A two-electron GaN quantum dot in a magnetic field

Two electrons move in a continuous plane with ħω₀ = 2 meV of parabolic confinement and a perpendicular field of 10 T. GaN is modelled by one band with m* = 0.2, dielectric constant 9.5 and |g*| = 2, taking 1 hartree = 27211.4 meV and μ_B = 0.057884 meV/T as exact. Is the ground state a singlet or a triplet?

Bounds on ε, on energies and on the fields at which levels change order are rounded outwards (lower ones down, upper ones up). Percentages come from the printed bounds.

In meV, ½ħω_c = 0.057884 × 10/0.2 = 2.89420, ħω = √(2² + 2.89420²) = 3.51801, and the effective hartree is 27211.4 × 0.2/9.5² = 60.3023. So the relative motion is p² + r²/4 + λ/r with λ = √(60.3023/3.51801) = 4.14017. If λ/r raises its lowest level of angular momentum m by ε, the energy is 3.51801(2 + m + ε) − 2.89420m, less 2 × 0.057884 × 10 = 1.1577 for the triplets of odd m. Only m ≥ 0 can win.

In the free state, Bazley gives ε ≥ min(λ/⟨r⟩, 2), and first order ε ≤ λ⟨r⟩/(2m + 1). The tangent 1/r ≥ 3/2a − r²/2a³ leaves an oscillator.
m | ⟨r⟩ | Bazley | a | tangent | first order
0 | √(π/2) | 2.000 | 2.2 | 2.8228 + 1(√0.2224 − 1), so 2.294 | 5.189
1 | (3/2)√(π/2) | 2.000 | 2.5 | 2.4841 + 2(√0.4701 − 1), so 1.855 | 2.595
2 | (15/8)√(π/2) | 1.761 | 2.8 | 2.2179 + 3(√0.6228 − 1), so 1.585 | 1.946
3 | (35/16)√(π/2) | 1.510 | 3.1 | 2.0033 + 4(√0.7221 − 1), so 1.402 | 1.622
4 | (315/128)√(π/2) | 1.342 | 3.4 | 1.8265 + 5(√0.7893 − 1), so 1.268 | 1.419
5 | (693/256)√(π/2) | 1.220 | 3.6 | 1.7251 + 6(√0.8225 − 1), so 1.166 | 1.277

Now let f be that state times n powers of r. Rayleigh–Ritz gives upper bounds, and the inner projection λ/r ≥ λ|g⟩⟨g|r|g⟩⁻¹⟨g|, on the functions g = (free Hamiltonian − energy)f, gives lower ones.
m | at λ = 0 | simple bounds | n = 8
0 | 7.036 | [15.106, 25.291] | [17.30087, 17.30088]
1 | 6.502 | [13.538, 15.632] | [14.18348, 14.18349]
2 | 8.284 | [14.478, 15.130] | [14.55746, 14.55747]
3 | 7.750 | [13.061, 13.456] | [13.15323, 13.15324]
4 | 9.531 | [14.252, 14.524] | [14.33806, 14.33807]
5 | 8.997 | [13.289, 13.490] | [13.36523, 13.36524]
The tangent at a = 3.9 puts m = 6 above 13.439 even with the Zeeman term, and rises by about 0.37 for each further m. So the ground state is the m = 3 triplet, with the m = 4 singlet 1.18482 to 1.18484 meV higher. Of the listed m, the simple bounds would leave m = 3 and 5 open.

The first five m have these energies at other fields, where a higher m may lie lower.
B (T) | ħω | λ | m = 0 | m = 1 | m = 2 | m = 3 | m = 4
0 | √(4 + 0²) = 2.000 | 5.491 | [11.115, 11.116] | [11.553, 11.554] | [12.616, 12.617] | [14.009, 14.010] | [15.582, 15.583]
2.5 | √(4 + 0.7236²) = 2.127 | 5.325 | [11.659, 11.660] | [11.122, 11.123] | [11.834, 11.835] | [12.316, 12.317] | [13.566, 13.567]
5 | √(4 + 1.447²) = 2.469 | 4.942 | [13.096, 13.097] | [11.652, 11.653] | [12.159, 12.160] | [11.906, 11.907] | [13.022, 13.023]
15 | √(4 + 4.341²) = 4.780 | 3.552 | [22.068, 22.069] | [17.396, 17.397] | [17.831, 17.832] | [15.482, 15.483] | [16.945, 16.946]
20 | √(4 + 5.788²) = 6.124 | 3.138 | [26.913, 26.914] | [20.763, 20.764] | [21.358, 21.359] | [18.158, 18.159] | [19.989, 19.990]
30 | √(4 + 8.683²) = 8.910 | 2.602 | [36.443, 36.444] | [27.491, 27.492] | [28.563, 28.564] | [23.795, 23.796] | [26.483, 26.484]

These selected pairs of levels provably change order:
m | n | between (T) | width/upper end | time
0 and 1 | 2 | not resolved | – | –
0 and 1 | 3 | 1.02 and 1.13 | 9.7% | 0.28 s
0 and 1 | 4 | 1.09973 and 1.10039 | 0.060% | 0.21 s
0 and 1 | 6 | 1.10002 and 1.10003 | 0.00091% | 0.19 s
1 and 3 | 8 | 5.81755 and 5.81756 | 0.00017% | 0.26 s